Ground state of a quantum tree with six Dirichlet ends

The wires are AB, AC, BD, CF, EH, FG, GI, AO, BO, CO, DO, FO of length 1; DE, GJ of length 2; EO of length 4. On each, the Hamiltonian is −d²/dx². At an end marked O, ψ = 0. At the vertices A to J, ψ is continuous and its outgoing slopes add up to zero. Bound the lowest level λ₁.

Bounds are rounded outwards (lower ones down, upper ones up), and the tabulated energies are rounded up. Gaps come from the printed bounds.

The total length is 20, and cutting EH, FG, GI or GJ would isolate a part from O, so rearrangement onto an interval with one free end gives λ₁ ≥ π²/1600 ≥ 0.00616.

The torsion function w solves −w″ = 1. Its vertex values, named after the vertices, obey Σ(own − neighbour's)/ℓ = Σℓ/2, summed over a vertex's wires, of lengths ℓ:

6A − 2B − 2C = 3
−2A + 6B − 2D = 3
−2A + 6C − 2F = 3
−2B + 5D − E = 4
−2D + 7E − 4H = 14
−2C + 6F − 2G = 3
−2F + 5G − 2I − J = 4
−2E + 2H = 1
−2G + 2I = 1
−G + J = 2

So (A, B, C, D, E, F, G, H, I, J) = (107, 117, 126, 166, 388, 193, 375, 414, 401, 479)/52.

wire | ℓ | w, with x from the first end | maximum | ∫w | ∫w²
AB | 1 | 107/52 + 9x/13 − x²/2 | 2.297 at x = 9/13 | 2.237 | 5.01
AC | 1 | 107/52 + 45x/52 − x²/2 | 2.432 at x = 45/52 | 2.324 | 5.41
BD | 1 | 9/4 + 75x/52 − x²/2 | 83/26 at D | 2.804 | 7.94
CF | 1 | 63/26 + 93x/52 − x²/2 | 3.712 at F | 3.151 | 10.07
DE | 2 | 83/26 + 163x/52 − x²/2 | 97/13 at E | 11.321 | 67.16
EH | 1 | 97/13 + x − x²/2 | 207/26 at H | 304/39 | 60.78
FG | 1 | 193/52 + 4x − x²/2 | 7.212 at G | 5.545 | 31.77
GI | 1 | 375/52 + x − x²/2 | 7.712 at I | 7.545 | 56.95
GJ | 2 | 375/52 + 2x − x²/2 | 9.212 at J | 17.090 | 146.74
AO | 1 | 107/52 − 81x/52 − x²/2 | 2.058 at A | 1.112 | 1.59
BO | 1 | 9/4 − 7x/4 − x²/2 | 9/4 at B | 29/24 | 1.88
CO | 1 | 63/26 − 25x/13 − x²/2 | 63/26 at C | 1.295 | 2.17
DO | 1 | 83/26 − 35x/13 − x²/2 | 83/26 at D | 1.679 | 3.67
EO | 4 | 97/13 + 7x/52 − x²/2 | 7.471 at x = 7/52 | 790/39 | 122.56
FO | 1 | 193/52 − 167x/52 − x²/2 | 3.712 at F | 1.939 | 4.91

For a positive function, the least value of −w″/w is a lower bound (Barta), so λ₁ ≥ 1/max w ≥ 0.1085. As a trial state, w gives λ₁ ≤ ∫w/∫w² ≈ 87.30/528.6, at most 0.1652.

Grounding one more vertex (ψ = 0 there) gives a lowest level of at most λ₂. The new torsion function peaks at 44/5 for A, 235/26 for B, 8 for C, 155/17 for D, 9.160 for E, 7.896 for F, 7.913 for G, 9.178 for H, 7.929 for I and 7.934 for J. With F grounded it has A = 227/150, B = 458/225, C = 226/225, D = 232/75, E = 1664/225, G = 7/2, H = 3553/450, I = 4, J = 11/2 and peaks at H, so Barta gives λ₂ ≥ 0.126.

The energy of w is 87.30/528.6 ≈ 0.16515, and its variance is 20/528.6 − 0.16515² ≈ 0.0106. Temple's inequality needs λ₂ above that energy, so 0.126 is of no use with w. Each further step solves −v″ = w and replaces w by v. The table gives its energy and variance, and Temple's bound both with λ₂ ≥ 0.126 and with λ₂ ≥ 0.169, which an exact count of levels proves.

step | upper | variance | lower, with 0.126 | with 0.169 | smaller gap/upper | time so far
1 | 0.1652 | 0.0106 | no bound | no bound | – | <1 ms
2 | 0.15414 | 0.000342 | no bound | 0.1311 | 15% | 3 ms
3 | 0.1523 | 0.000125 | no bound | 0.1448 | 4.9% | 5 ms
4 | 0.15084 | 0.000103 | no bound | 0.1451 | 3.8% | 7 ms

With the bound on λ₂ at 1.12 times the last energy, this converges slowly. On a wire of length ℓ, a solution of energy k² is fixed by its end values, which allows an exact count. The number of levels below k² is Σ⌊kℓ/π⌋ plus the number of negative Gaussian pivots of the vertex matrix with diagonal Σ cot kℓ and off-diagonals −1/sin kℓ.

Here every kℓ is below π, so only the pivots count.

k | pivots, A to J | count
0.3811 | 7.49, 6.52, 6.38, 4.91, 3.16, 6.35, 4.90, 0.209, 1.02, 1.3×10⁻⁵ | 0
0.3812 | 7.48, 6.52, 6.38, 4.90, 3.16, 6.35, 4.90, 0.209, 1.02, −0.00052 | 1

The count alone gives 0.145237 ≤ λ₁ ≤ 0.145314.